Building Bazley's bound for ¹Σg⁺, ³Σu⁺ and ¹Σu⁺ in two electrons on charges 1, 3/2 and 1 (line, R = 2.5 bohr)

Two electrons move in the continuum around fixed point charges: X(1), X(2) and X(3) lie on a line in that order, with spacing R, where R = 2.5. In atomic units Ĥ = h₁ + h₂ + 1/r₁₂, with h = −∇²/2 − 1/r_X(1) − (3/2)/r_X(2) − 1/r_X(3). Energies omit the Coulomb energy among the centres, 2·(3/2)/2.5 + 1/5 = 1.4. The point group is D∞h, of whose rotations about the z axis only multiples of 45° are used to sort the states. In each of the sectors ¹Σg⁺ (totally symmetric), ³Σu⁺ (transforming like z) and ¹Σu⁺, the levels are E₀ ≤ E₁ ≤ …, with each multiplet counted once. Which configurations carry the lower bound on E₀?

Bounds are rounded outwards (lower ones down, upper ones up). Gaps and percentages come from the printed numbers.

The states of h below −0.28 are counted by the eigenvalues above 1 of its Birman–Schwinger kernel. Expanding that in 1518 Sturmians, with a bound on the rest, shows that eigenvalue number 32 is at most 0.971, so there are only 31: 6×σg + 5×σu + 4×πu + 2×πg + 2×δg + δu + φu. Gaussian orbitals |i⟩ approximate those, and 2×πu + 2×σg + πg + 2×σu + δg more, marked °, allow for correlation. Bounds on their residuals prove h ≥ Σ eᵢ|i⟩⟨i| − 0.28(1 − P), where P projects on all 43. These are the main ones used below, with their radius about the centre of charge, their mean inverse distance from each kind of centre (which shows where they sit) and their e:

orbital | √⟨r²⟩ | ⟨1/r_X(1)⟩ | ⟨1/r_X(2)⟩ | e
1σg | 1.19 | 0.41 | 1.47 | −1.9344
1σu | 2.57 | 0.65 | 0.46 | −1.3022
2σg | 2.81 | 0.66 | 0.55 | −1.1577
1πu | 2.62 | 0.33 | 0.49 | −0.8992
3σg | 3.5 | 0.32 | 0.40 | −0.7101
1πg | 3.7 | 0.32 | 0.32 | −0.6340
2σu | 4.4 | 0.33 | 0.36 | −0.5979
4σg | 5.4 | 0.26 | 0.29 | −0.5137
3σu | 4.5 | 0.34 | 0.29 | −0.4872
4σu | 7.7 | 0.18 | 0.20 | −0.3410
6σu° | 4.5 | 0.36 | 0.64 | −0.1147
8σg° | 3.7 | 0.47 | 1.20 | −0.0309

Without repulsion a configuration has its bare energy, the sum of its e. A state with an electron outside P is only known to lie above −1.9344 − 0.28 = −2.2144, a ceiling on every bound from these orbitals. Bazley's projection restores part of the repulsion: by Cauchy–Schwarz, 1/r₁₂ is at least the operator that is (Q r₁₂ Q)⁻¹ on a set Q of configurations and 0 elsewhere, so that replacement lowers every level. A bound is set either by an eigenvalue of the matrix inside Q or by something left outside. Q starts from the lowest configuration. Each later step adds the lowest one outside if that holds the bound down, and otherwise the one that gains most at that step. The first few give a certificate: with their bare energies D on a diagonal and a rounded matrix M ≥ Q r₁₂ Q, completing squares in D + M⁻¹ − x leaves as many negative ones as there are eigenvalues below x. That is done with the exact M⁻¹ and shown rounded, without terms under 0.0005, and rounding M and x can leave it a little below the table's row for the same configurations. The conclusions use each table's last row, and not these short certificates.

¹Σg⁺ has 8·9/2 (σg⊗σg) + 7·8/2 (σu⊗σu) + 6·7/2 (πu⊗πu) + 3·4/2 (πg⊗πg) + 3·4/2 (δg⊗δg) + 1·2/2 (δu⊗δu) + 1·2/2 (φu⊗φu) = 99 configurations. From above, 256 correlated Gaussians give −3.1142, which leaves 0.7546 to recover from bare (1σg)².

added to Q | its bare energy | bound set by | E₀ ≥ | recovered
(1σg)² | −1.9344 − 1.9344 = −3.8688 | Q's matrix | −3.2024 | 88.3%
1σg 2σg | −1.9344 − 1.1577 = −3.0921 | Q's matrix | −3.1937 | 89.5%
1σg 3σg | −1.9344 − 0.7101 = −2.6445 | Q's matrix | −3.1882 | 90.2%
1σg 8σg° | −1.9344 − 0.0309 = −1.9653 | Q's matrix | −3.1850 | 90.6%
1σg 4σg | −1.9344 − 0.5137 = −2.4481 | Q's matrix | −3.1821 | 91.0%
(1σu)² | −1.3022 − 1.3022 = −2.6044 | Q's matrix | −3.1795 | 91.3%
(1πu)² | −0.8992 − 0.8992 = −1.7984 | Q's matrix | −3.1768 | 91.7%
all 99 |  | Q's matrix | −3.1448 | 95.9%

For the first three, with x = −3.19:

rows of M | rows of M⁻¹, to four decimals | diagonal of D + M⁻¹ − x
1.502  −0.495  −0.259 | 0.7173  0.1277  0.0546 | 0.0385
−0.495  2.785  −0.010 | 0.1277  0.3818  0.0108 | 0.4797
−0.259  −0.010  3.423 | 0.0546  0.0108  0.2963 | 0.8418

The quadratic form is about 0.842(v₃ + 0.065v₁ + 0.013v₂)² + 0.480(v₂ + 0.265v₁)² + 0.0013v₁². Outside Q nothing is below (1σu)² at −2.6044, so E₀ ≥ −3.19, against the table's −3.1882.

³Σu⁺ has 8·7 (σg⊗σu) + 6·3 (πu⊗πg) + 3·1 (δg⊗δu) = 77 configurations. From above, 256 correlated Gaussians give −2.8563, which leaves 0.3803 to recover from bare 1σg 1σu.

added to Q | its bare energy | bound set by | E₀ ≥ | recovered
1σg 1σu | −1.9344 − 1.3022 = −3.2366 | Q's matrix | −2.8854 | 92.3%
1σu 2σg | −1.3022 − 1.1577 = −2.4599 | Q's matrix | −2.8781 | 94.3%
1σg 2σu | −1.9344 − 0.5979 = −2.5323 | Q's matrix | −2.8728 | 95.7%
2σg 2σu | −1.1577 − 0.5979 = −1.7556 | Q's matrix | −2.8705 | 96.3%
2σg 6σu° | −1.1577 − 0.1147 = −1.2724 | Q's matrix | −2.8691 | 96.6%
2σg 4σu | −1.1577 − 0.3410 = −1.4987 | Q's matrix | −2.8679 | 96.9%
1σg 4σu | −1.9344 − 0.3410 = −2.2754 | Q's matrix | −2.8670 | 97.2%
all 77 |  | Q's matrix | −2.8599 | 99.1%

For the first three, with x = −2.875:

rows of M | rows of M⁻¹, to four decimals | diagonal of D + M⁻¹ − x
2.86  −0.64  −0.55 | 0.3697  0.0494  0.0470 | 0.0081
−0.64  4.66  0.14 | 0.0494  0.2214  −0.0009 | 0.6365
−0.55  0.14  4.18 | 0.0470  −0.0009  0.2454 | 0.5881

The quadratic form is about 0.636(v₂ + 0.078v₁ − 0.001v₃)² + 0.588(v₃ + 0.080v₁)² + 0.0005v₁². Outside Q nothing is below 1σg 3σu at −2.4216, so E₀ ≥ −2.875, against the table's −2.8728.

¹Σu⁺ has 8·7 (σg⊗σu) + 6·3 (πu⊗πg) + 3·1 (δg⊗δu) = 77 configurations. From above, 256 correlated Gaussians give −2.7891, which leaves 0.4475 to recover from bare 1σg 1σu.

added to Q | its bare energy | bound set by | E₀ ≥ | recovered
1σg 1σu | −1.9344 − 1.3022 = −3.2366 | Q's matrix | −2.8305 | 90.7%
1σg 2σu | −1.9344 − 0.5979 = −2.5323 | Q's matrix | −2.8193 | 93.3%
1σg 6σu° | −1.9344 − 0.1147 = −2.0491 | Q's matrix | −2.8151 | 94.2%
1σg 4σu | −1.9344 − 0.3410 = −2.2754 | Q's matrix | −2.8100 | 95.3%
1σu 2σg | −1.3022 − 1.1577 = −2.4599 | Q's matrix | −2.8073 | 95.9%
1σu 3σg | −1.3022 − 0.7101 = −2.0123 | Q's matrix | −2.8055 | 96.3%
1πu 1πg | −0.8992 − 0.6340 = −1.5332 | Q's matrix | −2.8042 | 96.6%
all 77 |  | Q's matrix | −2.7960 | 98.5%

For the first three, with x = −2.817:

rows of M | rows of M⁻¹, to four decimals | diagonal of D + M⁻¹ − x
2.47  −0.71  −0.27 | 0.4346  0.0845  0.0500 | 0.0150
−0.71  4.09  −0.74 | 0.0845  0.2704  0.0619 | 0.5551
−0.27  −0.74  3.60 | 0.0500  0.0619  0.2943 | 1.0622

The quadratic form is about 1.062(v₃ + 0.047v₁ + 0.058v₂)² + 0.551(v₂ + 0.148v₁)² + 0.0006v₁². Outside Q nothing is below 1σu 2σg at −2.4599, so E₀ ≥ −2.817, against the table's −2.8151.

Taking out of the full Q every configuration with an orbital of one symmetry lowers the bounds by:

orbitals | ¹Σg⁺ | ³Σu⁺ | ¹Σu⁺
σg | 0.7240 (to bare (1σg)²) | 0.3767 (to bare 1σg 1σu) | 0.4406 (to bare 1σg 1σu)
σu | 0.0118 | 0.3767 (to bare 1σg 1σu) | 0.4406 (to bare 1σg 1σu)
πu | 0.0152 | 0.0023 | 0.0050
πg | 0.0006 | 0.0023 | 0.0050
δg | 0.0004 | under 0.0001 | 0.0001
δu | under 0.0001 | under 0.0001 | 0.0001
φu | under 0.0001 | unused | unused

The full bounds took 41 s. In the vector that attains each (uncertified), the slack comes from the projected repulsion and from replacing h by e. Those two parts reach from the unrounded bound up to that vector's own true energy, and so need not add up to the gap to the Gaussians' upper bound. That gap is also given relative to the ionization energy (the ion's ground energy, from a separate trial function, less this level's upper bound: −1.934 + 3.114 = 1.180 for ¹Σg⁺, −1.934 + 2.856 = 0.922 for ³Σu⁺, −1.934 + 2.789 = 0.855 for ¹Σu⁺).

sector | leading weights | true − projected repulsion | ⟨h₁ + h₂⟩ − bare | gap
¹Σg⁺ | (1σg)² 0.885, 1σg 2σg 0.095, 1σg 3σg 0.0068 | 0.6587 − 0.6200 = 0.0387 | 0.0022 | 0.0306 (2.6%)
³Σu⁺ | 1σg 1σu 0.976, 1σg 2σu 0.010, 1σu 2σg 0.0097 | 0.3605 − 0.3575 = 0.0030 | 0.0010 | 0.0036 (0.39%)
¹Σu⁺ | 1σg 1σu 0.953, 1σg 2σu 0.032, 1σu 2σg 0.0065 | 0.4101 − 0.4034 = 0.0067 | 0.0018 | 0.0069 (0.81%)